The dipole moment μ_z of H₂CTi⁺ from density matrices under an energy cap

H₂CTi⁺ is planar (yz), with C–Ti in that order along the twofold axis z. It has C–H = 1.11 Å, C–Ti = 1.83 Å and ∠HCTi = 123°. Ĥ is the Coulomb Hamiltonian of 7 electrons (22 more are frozen) in 8 orbitals: 3b₂² 8a₁² 3b₁² 1a₂¹ of Hartree–Fock (ROHF) in def2-TZVP, and the lowest 4 of the 7 virtual combinations closest to the MINAO space. Its rounded integrals define a finite-basis problem, not the continuum one. Energies are in mEh, with totals counted from E(ROHF) = −887.102 Eh. The spin-averaged Fock levels are 3b₂ −718 (59% on C), 8a₁ −605 (65% on C), 3b₁ −485 (51% on Ti), 1a₂ −305 (100% on Ti), 9a₁ −177 (98% on Ti), 4b₂ −36 (95% on Ti), 10a₁ −26 and 4b₁ −26. Percentages are uncertified weights of orbitals on sets of like atoms and, below, of vectors in excitations i → a of the ROHF determinant (only the largest are listed).

ψ is the lowest of 582 ²A₂ states (in C₂v), and A is the dipole moment μ_z, Σqz over all charges q, about the centre of nuclear charge (in D). Operators are projected on these states. Enclose ⟨A⟩ in ψ by semidefinite programs over the 319 elements of the spin-averaged one- and two-electron density matrices, given the electron number N, the spin S and an upper bound U on the energy. Only the mean of S² is imposed, which is weaker than working in the state of largest S_z. Bounds are rounded outwards. Widths are taken from the printed bounds; other table entries, intermediate steps and diagnostics use unrounded values.

The one-electron matrix of A has the rounded eigenvalues −3.46, −2.57, −2.52, −2.36, −2.31, 4.31, 5.99, 7.62, and the frozen electrons add −19.20. Filling the unrounded ones from either end with 4 up spins and 3 down spins gives A₋ = −38.7 ≤ A ≤ A₊ = 14.4. Shell by shell, ROHF gives −19.197 (frozen electrons) + 2×7.386 (3b₂) + 2×4.174 (8a₁) + 2×2.090 (3b₁) − 2.572 (1a₂) ≈ 5.53. Every state has ⟨O†O⟩ ≥ 0 for O ~ aa (D), a†a† (Q) and a†a (G), and ⟨O†O + OO†⟩ ≥ 0 for aaa (T1) and a†aa (T2). For O ~ a†a that keep its spin and spatial symmetry, the eigenstate ψ also obeys 5 Brillouin equations ⟨[Ĥ, O]⟩ = 0 (B) and, being the lowest, stability, ⟨[O†, [Ĥ, O]]⟩ ≥ 0 (St). So ⟨A⟩ lies between the extremes of A over all density matrices that pass these tests and have ⟨Ĥ⟩ ≤ U; no gap is needed. With U = −57.08, from full CI, verified dual solutions give these intervals, whose widths are in units of 0.420, the distance from ROHF's 5.530 to the uncertified true 5.110:
conditions | largest block | seconds | energy ≥ | ⟨A⟩ | width
D and occupations ≤ 2 | 13 | 0.25 | −1916 | [−19.6, 14.4] | 81
DQ | 13 | 0.31 | −733 | [−17.4, 8.3] | 61
DQG | 18 | 0.73 | −64.2 | [3.4, 6.2] | 6.7
DQG + B | 18 | 0.64 | −64.2 | [3.9, 5.4] | 3.6
DQG + T1 + T2 | 132 | 21 | −59.0 | [4.3, 5.7] | 3.3
DQG + T1 + T2 + B | 132 | 20 | −59.0 | [4.67, 5.21] | 1.3

B removes 46% of the DQG width. It cannot raise the energy bound, since the relaxed set is closed under orbital rotations. T1 and T2 take the distance from that bound to U from 7.12 to 1.92, for which a square-root law predicts a width of 2.8×√(1.92/7.12) ≈ 1.5; it is 1.4. Keeping occupations between 0 and 2, DQG + B gives [1.0, 6.0] without D, [3.4, 5.5] without Q and [−17.1, 6.3] without G.

On states of this N and S, with the squares O†O sorted by O's spin, the DQG certificates read, with rounded multipliers, A − 3.4 ⪰ 0.107(U − Ĥ) + squares, whose mean in ψ includes 62% from singlet G, 12% from singlet D and 12% from triplet G; and 6.2 − A ⪰ 0.0891(U − Ĥ) + squares, whose mean in ψ includes 54% from singlet G, 18% from triplet G and 16% from singlet D. DQG's extreme one-electron density matrices (uncertified) differ most in:
element | of A | at the minimum | in ψ | at the maximum
8a₁–9a₁ | 0.67 | −0.114 | −0.007 | 0.058
3b₁–4b₁ | 4.16 | −0.051 | 0.010 | 0.099
10a₁ | −2.48 | 0.210 | 0.036 | 0.060
3b₂–4b₂ | 1.52 | −0.110 | −0.033 | 0.016
The minimum has |⟨[Ĥ, O]⟩| = 110 for the rotation of 3b₁ into 4b₁, and a violated doublet T2 condition, led by a†(4b₁) a(3b₁) a(4b₁). The maximum has |⟨[Ĥ, O]⟩| = 150 for the rotation of 3b₁ into 4b₁, and a violated doublet T2 condition, led by a†(1a₂) a(4b₁) a(3b₁).

Looser caps give these intervals, beside the extremes over genuine states under the same cap:
cap U | all ²A₂ states (uncertified) | DQG | DQG + B | DQG + B + St
none | – | [−38.7, 14.4] | [−38.7, 12.8] | [−27.7, 9.3]
0 (ROHF) | [1.0, 8.6] | [−0.2, 8.8] | [0.8, 6.4] | [0.8, 6.3]
−55.2 (CISD) | [4.5, 5.7] | [3.2, 6.3] | [3.8, 5.4] | [3.8, 5.4]
−57.08 (full CI) | [5.082, 5.137] | [3.4, 6.2] | [3.9, 5.4] | [3.9, 5.4]

Under the ROHF cap, DQG + B gives a narrower interval than perfect knowledge of which density matrices belong to states would. With no cap, B and St leave 70% of DQG's interval, and B alone 97%. The ROHF value, 5.5303, is first excluded by DQG + B, and DQG + T1 + T2 + B proves that correlation in this space lowers ⟨A⟩ by 0.32 to 0.87 D. ⟨A⟩ is positive, as DQG is the first to prove.